Weighted clusters for the SU(4) Heisenberg model on the trellis lattice with centred squares, J = (1, 1, 1, 1)

SU(4) spins, each with four colours, sit on the infinite trellis lattice with centred squares. Its 2D cell has three sites (A1, A2, B), and A1(1,0) is A1 shifted by (1,0) cells. Each cell's nine bonds form four symmetry classes:
class 1, J₁ = 1: A1–A1(1,0), A2–A2(1,0) (making chains)
class 2, J₂ = 1: A1–A2(0,−1), A1–A2(1,−1) (making chains)
class 3, J₃ = 1: A1–A2 (making dimers)
class 4, J₄ = 1: A1–B, A1–B(1,0), A2–B, A2–B(1,0) (spokes, making one-dimensional strands)
H = Σ J Pᵢⱼ counts each bond once. Pᵢⱼ swaps two sites' colours. Bound the ground-state energy per site, e.

Bounds are rounded outwards (lower ones down, upper ones up). Gaps and percentages come from the printed numbers.

Let p₁, p₂, p₃, p₄ be the means of ⟨P⟩ over each class. Then e = (2/3)p₁ + (2/3)p₂ + (1/3)p₃ + (4/3)p₄. The contents of Young diagrams with at most four rows show 4p₄ ≥ −3 on a four-arm star (B, A1, A2, A1(−1,0), A2(−1,0)) and 2p₁ + 2p₂ + p₃ + 2p₄ ≥ −3 on a seven-arm star (A1, A2, B, A1(1,0), A1(−1,0), A2(0,−1), B(1,0), A2(1,−1)). Multiplying by 1/6 and 1/3 and summing gives e ≥ −1.5000.

Any state bounds e from above. These repeat a unit along the given cell vectors, perhaps with commuting or disjoint gates on top, so that interval arithmetic can evaluate them on the infinite lattice.
optimized unit | repeated by | e ≤
nine unentangled spins | (3,0) (1,−1) | 10⁻⁶
one 8-site and one 7-site cluster | (4,1) (1,−1) | −0.8691
one 8-site and one 7-site cluster joined by six 2-site gates | (4,1) (1,−1) | −0.8735

For Anderson's cluster bound, spread one cell's total couplings, 2 for p₁, 2 for p₂, 1 for p₃ and 4 for p₄, over the matching terms in a cluster, to make an operator W. Averaged over its symmetry copies, ⟨W⟩ = 3e in the ground state, so e ≥ λ/3 for its lowest eigenvalue λ. The weights can be tuned, and other terms added with weights that cancel over equivalent places, since neither changes that average. These are four of 20 clusters tried with tuned weights, each the best trade-off of bound and simplicity in its size range, except II, picked as a weaker contrast:
I, a class-4 bond with five of its seven neighbours: A1, B, A1(−1,0), A2, A2(−1,0), A2(0,−1), A2(1,−1)
II, B with its four neighbours and two further sites: B, A1, A2, A1(−1,0), A2(−1,0), A2(0,−1), A1(−1,1)
III, A1 with its seven neighbours and one further site: A1, A2, A2(0,−1), A2(1,−1), B(1,−1), B, B(1,0), A1(1,0), A1(−1,0)
IV, A1 with its seven neighbours and two further sites: A1, A2, B, B(1,0), A1(1,0), A1(−1,0), A2(0,−1), A2(1,−1), A2(1,0), A2(−1,0)

The table has certified lower bounds on e, with the number of free weights in brackets. The gap is from a row's best bound to the best trial state's energy, relative to 1.6235, that state's depth below the infinite-temperature energy 0.75.
cluster | sites | bonds by class | equal weights | tuned weights | added pair terms | added three-site terms | gap | seconds
I | 7 | 3+3+2+4 | −1.9893 | −1.8871 (8) | −1.8870 (11) | −1.8865 (24) | 62% | 1
II | 7 | 2+4+2+4 | −2.0423 | none free | none free | none free | 72% | 0.1
III | 9 | 3+4+1+8 | −1.7853 | −1.4502 (5) | −1.4485 (7) | not run | 35% | 1
IV | 10 | 5+4+3+8 | −1.6960 | −1.3644 (7) | −1.3640 (11) | not run | 30% | 6
On IV, tuned weights close 40% of the gap from −1.6960 and added pair terms 0.049%.

Number the sites of IV from 1 to 10. Each row's terms share its weight evenly.
for | terms | equal weight | mean in a ground state of that W | tuned weight
p₁ | 1–5, 1–6 | 0.8 | −0.365 | 1.876
p₁ | 2–9, 2–10 | 0.8 | −0.615 | 0.109
p₁ | 7–8 | 0.4 | −0.774 | 0.015
p₂ | 1–7, 1–8 | 1 | −0.750 | 1.947
p₂ | 5–8, 6–7 | 1 | −0.396 | 0.053
p₃ | 1–2 | 1/3 | 0.305 | 0.915
p₃ | 5–9, 6–10 | 2/3 | −0.705 | 0.085
p₄ | 1–3, 1–4 | 1 | −0.169 | 2.877
p₄ | 2–3, 2–4 | 1 | −0.542 | 0.346
p₄ | 3–6, 4–5 | 1 | −0.841 | 0.232
p₄ | 3–10, 4–9 | 1 | −0.929 | 0.545
Equal weights let p₄ be −0.929 on 3–10 but −0.169 on the equivalent 1–3. Tuning gives these two terms the weights 0.27 and 1.4, and both means become −0.574 in a mixture of the tuned W's lowest states. For the Young diagrams [4,3,2,1], [3,3,2,2], [3,3,3,1], [4,2,2,2], [5,2,2,1], W's lowest levels are −4.0935, −4.0930, −4.0929, −4.0672, −4.0466, and no other sector goes below the least of them. With these rounded weights, interval Cholesky factorization proves W ≥ −4.0936, so e ≥ −1.3646. The table's −1.3644 comes from a separate certificate, with the weights tuned to seven decimals.

The best lower bound is the table's entry for IV with added pair terms, whose certificate isn't printed. So −1.3640 ≤ e ≤ −0.8735, which is 0.8735 to 1.3640 below the unentangled state's 0.
uncertified mean | optimum of cluster IV | best trial state | difference × coefficient in e
p₁ | −0.3741 | −0.2160 | 0.1054
p₂ | −0.3418 | 0.2507 | 0.3950
p₃ | −0.3621 | −0.5301 | −0.0560
p₄ | −0.5745 | −0.5400 | 0.0460
The last column adds up to 0.4904, which differs from cluster IV's gap of 0.4905 owing to rounding.

Retuning cluster I, without added terms, at other values of J₃ gives these bounds, beside its uncertified means:
J₃ | e ≥ | p₁ | p₂ | p₃ | p₄
0.25 | −1.9106 | −1.00 | −0.59 | 0.16 | −0.65
0.5 | −1.8993 | −0.99 | −0.57 | 0.11 | −0.66
0.75 | −1.8915 | −0.99 | −0.56 | 0.07 | −0.66
1.25 | −1.8858 | −0.95 | −0.55 | −0.004 | −0.66
1.5 | −1.8877 | −0.93 | −0.55 | −0.04 | −0.66
2 | −1.9030 | −0.83 | −0.57 | −0.16 | −0.64